Combining N-representability conditions on a budget: 6 electrons in 6 orbitals of cyclopentadienone with its O–C2 bond stretched to 1.65 Å

Cyclopentadienone (C₅H₄O, SMILES O=C1C=CC=C1, with its heavy atoms numbered from the left), with its O–C2 bond stretched from 1.20 to 1.65 Å. Bond lengths in Å: C5–C6 1.33; C2–C6 1.50. We keep 6 electrons in 6 atom-centred combinations of RHF/6-31G orbitals, and freeze the other 36. They are 1 = sp(O→C2), 2 = sp(C2→O), 3 = sp(C2→C6), 4 = sp(C6→C2), 5 = p(C5), 6 = p(C6).

H = Σ h_pq E_pq + ½ Σ (pq|rs)(E_pq E_rs − δ_qr E_ps), where E_pq = a_p†a_q + b_p†b_q, and a and b annihilate up and down electrons. Our bounds are for this finite model, defined by these rounded integrals, with h_pq = h_qp, (pq|rs) = (qp|rs) = (rs|pq) and all others zero. All energies are in millihartree.
h11 = −1885, h22 = −2465, h33 = −2613, h44 = −2453, h55 = −1607, h66 = −2173, h12 = −309, h13 = −27, h14 = −25, h23 = −129, h24 = 24, h34 = −489, h56 = −144
(11|11) = 902, (11|22) = 442, (11|33) = 316, (11|44) = 223, (11|55) = 147, (11|66) = 198, (22|22) = 763, (22|33) = 613, (22|44) = 351, (22|55) = 204, (22|66) = 285, (33|33) = 823, (33|44) = 502, (33|55) = 248, (33|66) = 380, (44|44) = 802, (44|55) = 319, (44|66) = 601, (55|55) = 600, (55|66) = 326, (66|66) = 594
(12|12) = 11, (13|13) = 2, (23|23) = 54, (24|24) = 8, (25|25) = 1, (26|26) = 1, (34|34) = 14, (35|35) = 1, (36|36) = 6, (45|45) = 1, (46|46) = 65, (56|56) = 6
(11|12) = −17, (11|13) = −16, (11|14) = −5, (11|23) = 10, (11|24) = 17, (11|34) = −5, (11|56) = −2, (22|12) = 17, (22|13) = 1, (22|23) = 13, (22|24) = 27, (22|34) = −9, (22|56) = 2, (33|12) = −3, (33|13) = 15, (33|23) = 13, (33|24) = −2, (33|34) = 20, (33|56) = 1, (44|12) = −1, (44|13) = 9, (44|14) = −2, (44|23) = 8, (44|24) = −40, (44|34) = 15, (44|56) = −17, (55|12) = −1, (55|13) = 4, (55|23) = −5, (55|24) = −14, (55|34) = −1, (55|56) = −15, (66|13) = 6, (66|14) = −1, (66|23) = 8, (66|24) = −27, (66|56) = −13
(12|14) = 1, (12|23) = 2, (12|24) = 2, (13|23) = −3, (13|24) = −1, (13|34) = 1, (16|46) = −1, (23|24) = −4, (23|34) = 3, (23|56) = −1, (24|34) = −3, (24|56) = 1, (25|26) = 1, (25|35) = 1, (25|36) = 1, (25|46) = 1, (26|46) = −4, (34|56) = 1, (35|36) = 2, (35|46) = 3, (36|46) = 6, (45|46) = −5

What is the best lower bound on the energy E of the lowest singlet that we can find, if the conditions that we add to P, Q and G may cost 800 in all? The variational 2-RDM (two-electron reduced density matrix) lower bound, or bootstrap, is a semidefinite program. Its unknowns are the one- and two-body moments (expectation values), and it minimizes ⟨H⟩ under conditions that the true state meets. The moments that it finds, the minimizer, need not be those of any state. They can be taken real, and averaged over spin rotations and the changes of orbitals' signs that leave H unchanged. We start with the sum rules ⟨N⟩ = 6, ⟨E_pq N⟩ = 6⟨E_pq⟩ and ⟨S²⟩ = 0, and with ⟨O†O⟩ ≥ 0 for every O that removes two electrons (the P condition), adds two (Q) or moves one (G).

For orbital 1, say, n1 = E11, q1 = n1 − 1, and S1 is its spin. A configuration lists the number of electrons in each orbital. The upper bound comes from a trial state, here the lowest singlet eigenvector, at −9617.407. Its main configurations, with their weights rounded down, are 111111 24.9%, 112011 9.9%, 110211 8.2%, 021111 7.8%, 111102 7.4%, 201111 5.8%. Numbers are computed in floating point unless they are called proved. Proved bounds are rounded outwards. Unproved energies and gains can be off by 1 in their last digit, as we round them so that they add up. Working uses the printed numbers, an expectation value given without working uses the unrounded moments, and a 0 may be a small number rounded.

P, Q and G give −9620.081, which leaves a gap of 2.674. We show a few of the moments, rounded, in units of 10⁻⁴. We mostly pick ones that differ a lot from the trial state's, or that a test below depends on.
moment | meaning | trial state | minimizer
S1·S5 | spin correlation of sp(O→C2) and p(C5) | 0 | 67
S2·S5 | spin correlation of sp(C2→O) and p(C5) | 2 | −65
S3·S4 | spin correlation of sp(C2→C6) and sp(C6→C2) | −4296 | −4343
S4·S6 | spin correlation of sp(C6→C2) and p(C6) | 149 | 239
S5·S6 | spin correlation of p(C5) and p(C6) | −5039 | −5064
E32² | a pair from sp(C2→O) to sp(C2→C6) | −40 | −130
E54E64 | electrons from sp(C6→C2) to p(C5) and from sp(C6→C2) to p(C6) | 7 | 102
Against the trial state, the minimizer changes the terms of H that move no electrons by −4.70. Among the others, it saves most on moving a pair from sp(C2→O) to sp(C2→C6) (−0.48).

Erdahl's T1 condition is ⟨O†O + OO†⟩ ≥ 0 for any sum O of products of three annihilators. The three-body terms cancel. T2 is like T1, but for products of a creator followed by two annihilators. The negative eigenvalues of the whole T1 matrix, over spin orbitals, add up to −553 in those units, with most weight on products of the orbitals 346 (9%), 456 (8%), 356 (7%) and 345 (7%). Those of T2 add up to −2845, led by 5†56 (3%), 6†56 (3%), 4†34 (3%) and 3†34 (3%).

To find the numbered tests, we scan thousands of simple inequalities at the minimizer, and pick a few that it breaks, favouring short ones with a large estimated gain.

(1) This tests the spins and occupations of sp(C6→C2), p(C5) and p(C6) with the T2 operators u = E46a5 and v = E45a6, writing (u,v) for ⟨u†v + vu†⟩.
(u,u) = ⟨½ − ½ q4q5 − ½ q4q6 + ½ q5q6 − 2 S4·S6⟩ = 5000 − ½(265) − ½(−266) + ½(−3246) − 2(239) = 2899.5
(v,v) = ⟨½ − ½ q4q5 − ½ q4q6 + ½ q5q6 − 2 S4·S5⟩ = 5000 − ½(265) − ½(−266) + ½(−3246) − 2(−240) = 3857.5
(u,v) = ⟨−¼ + ¼ q4q5 + ¼ q4q6 − ¼ q5q6 + S4·S5 + S4·S6 − S5·S6⟩ = −2500 + ¼(265) + ¼(−266) − ¼(−3246) + (−240) + 239 − (−5064) ≈ 3374
For O = 9u − 8v, (O,O) = 81(2899.5) + 64(3857.5) − 144(3374) = −4116.5, which is impossible. The trial state gives 2166.

(2) This tests the amplitude for moving two electrons from sp(C6→C2) and p(C5) to sp(O→C2) and p(C6) with the T2 operators u = E64a3, v = E63a4 and w = E51a3.
(u,u) = ⟨½ + ½ q3q4 − ½ q3q6 − ½ q4q6 − 2 S4·S6⟩ = 5000 + ½(−4181) − ½(255) − ½(−266) − 2(239) = 2437
(v,v) = ⟨½ + ½ q3q4 − ½ q3q6 − ½ q4q6 − 2 S3·S6⟩ = 5000 + ½(−4181) − ½(255) − ½(−266) − 2(−239) = 3393
(w,w) = ⟨½ + ½ q1q3 − ½ q1q5 − ½ q3q5 − 2 S1·S5⟩ = 5000 + ½(243) − ½(−71) − ½(−256) − 2(67) = 5151
(u,v) = ⟨−¼ − ¼ q3q4 + ¼ q3q6 + ¼ q4q6 − S3·S4 + S3·S6 + S4·S6⟩ = −2500 − ¼(−4181) + ¼(255) + ¼(−266) − (−4343) + (−239) + 239 = 2885.5
(u,w) = ⟨E64E15⟩ = 274
(v,w) = ⟨−½ E64E15⟩ = −½(274) = −137
For O = 14u − 12v − w, (O,O) = 196(2437) + 144(3393) + 5151 − 336(2885.5) − 28(274) + 24(−137) = −9093, which is impossible. The trial state gives 9733.

Braces limit O to some orbitals. Three sets in braces give the orbitals for each of O's three factors.
A condition's cost is its number of Lagrange multipliers: one for an equation or inequality, and r(r + 1)/2 for each spin block with r rows, which makes 2034 for P, Q and G. Its least eigenvalue is that of its matrix at the current minimizer, in the moments' units, with a row for each distinct product of operators. Its gain is the rise in the bound when we add it and solve again.
These are the candidates, each tried on its own. Some come from the tests. The others are of types drawn at random, with any orbitals picked from many choices for a large estimated gain, at this minimizer or at the one with another candidate added.
condition | cost | least eigenvalue | gain
(a) T2 on {4}†{5}{6} | 4 | −10 | 0.240
(b) (2) with any coefficients | 6 | −29 | 0.129
(c) T1 on {1,4}{1,3,4}{2,3,4} | 146 | −16 | 0.742
(d) T2 on {5,6}†{3,4}{5,6} | 172 | −25 | 0.426
(e) T1 on {4,5}{3,4,6}{3,5,6} | 181 | −17 | 0.894
(f) T1 on {1,2,3,4} | 220 | −16 | 0.814
(g) T2 on {2,4}†{1,2,3}{1,2,4} | 484 | −9.1 | 0.454
(h) T1 on {4,5}{1,3,5,6}{3,4,5,6} | 510 | −21 | 1.298

Do the gains add? We try some pairs.
conditions | cost | sum of their gains | gain together
(a) and (c) | 150 | 0.982 | 0.946
(a) and (e) | 185 | 1.134 | 0.894
(a) and (f) | 224 | 1.054 | 1.027
(a) and (g) | 488 | 0.694 | 0.640
(b) and (d) | 178 | 0.555 | 0.431
(b) and (e) | 187 | 1.023 | 0.894
(b) and (h) | 516 | 1.427 | 1.298
(c) and (e) | 327 | 1.636 | 1.635
(c) and (f) | 366 | 1.556 | 0.814
(e) and (h) | 691 | 2.192 | 1.298
(f) and (h) | 730 | 2.112 | 1.895
(g) and (h) | 994 | 1.752 | 1.559
Of these pairs, (e) and (h) overlap most, by 0.894. No pair gains much more than its parts.

These are all the combinations that fit the budget and leave no room for another candidate.
conditions | cost | sum of their gains | gain together
(a), (b), (c), (d), (e) and (f) | 729 | 3.245 | 1.779
(a), (b), (c) and (g) | 640 | 1.565 | 0.955
(a), (b), (c) and (h) | 666 | 2.409 | 1.806
(a), (b), (d) and (g) | 666 | 1.249 | 0.881
(a), (b), (d) and (h) | 692 | 2.093 | 1.298
(a), (b), (e) and (g) | 675 | 1.717 | 1.362
(a), (b), (e) and (h) | 701 | 2.561 | 1.298
(a), (b), (f) and (g) | 714 | 1.637 | 1.042
(a), (b), (f) and (h) | 740 | 2.481 | 1.895
We keep (a), (b), (f) and (h). Adding up the separate gains would have chosen (a), (b), (c), (d), (e) and (f), and lost 0.116.

The gap is now 0.779. What is still wrong with the minimizer?
moment | meaning | trial state | minimizer
S1·S5 | spin correlation of sp(O→C2) and p(C5) | 0 | 64
S1·S6 | spin correlation of sp(O→C2) and p(C6) | 0 | −64
S2·S5 | spin correlation of sp(C2→O) and p(C5) | 2 | −63
E32 | an electron from sp(C2→O) to sp(C2→C6) | 493 | 502
E64² | a pair from sp(C6→C2) to p(C6) | −56 | −90
Against the trial state, the minimizer changes the terms of H that move no electrons by −1.22. Among the others, it saves most on moving a pair from sp(C6→C2) to p(C6) (−0.22), then an electron from sp(C2→O) to sp(C2→C6) (−0.20), then a pair from sp(C2→O) to sp(C2→C6) (−0.12).

The negative eigenvalues of T1 add up to −182, led by 126 (10%), 345 (8%), 125 (7%) and 123 (6%). Those of T2 add up to −763, led by 5†56 (4%), 6†56 (3%), 6†34 (3%) and 2†56 (2%).

T2′ extends T2 by letting each of its two squares add its own single annihilators, on any of the same orbitals, to O.
Leaving out each addition in turn would lose 0.000, 0.000, 0.597 and 0.858. So (2) with any coefficients, for one, could now be dropped. For comparison, P, Q and G would leave 0.443 with all of T1 at a cost of 2695, or 0.041 with all of T2′ at a cost of 30201.

For the conditions that we kept, the Lagrange multipliers write H as a constant plus terms with nonnegative expectation values (a sum-of-squares certificate, too long to print). Rounding them and the trial state, checking in exact arithmetic and rounding the result outwards proves −9618.187 ≤ E ≤ −9617.406.
Evaluating the certificate in the trial state shows where the remaining gap is, rounded so as to add up: 0.034 in P, 0.066 in Q, 0.367 in G, 0.115 in T1 on {1,2,3,4} and 0.197 in T1 on {4,5}{1,3,5,6}{3,4,5,6}. The other conditions have under 0.001 each.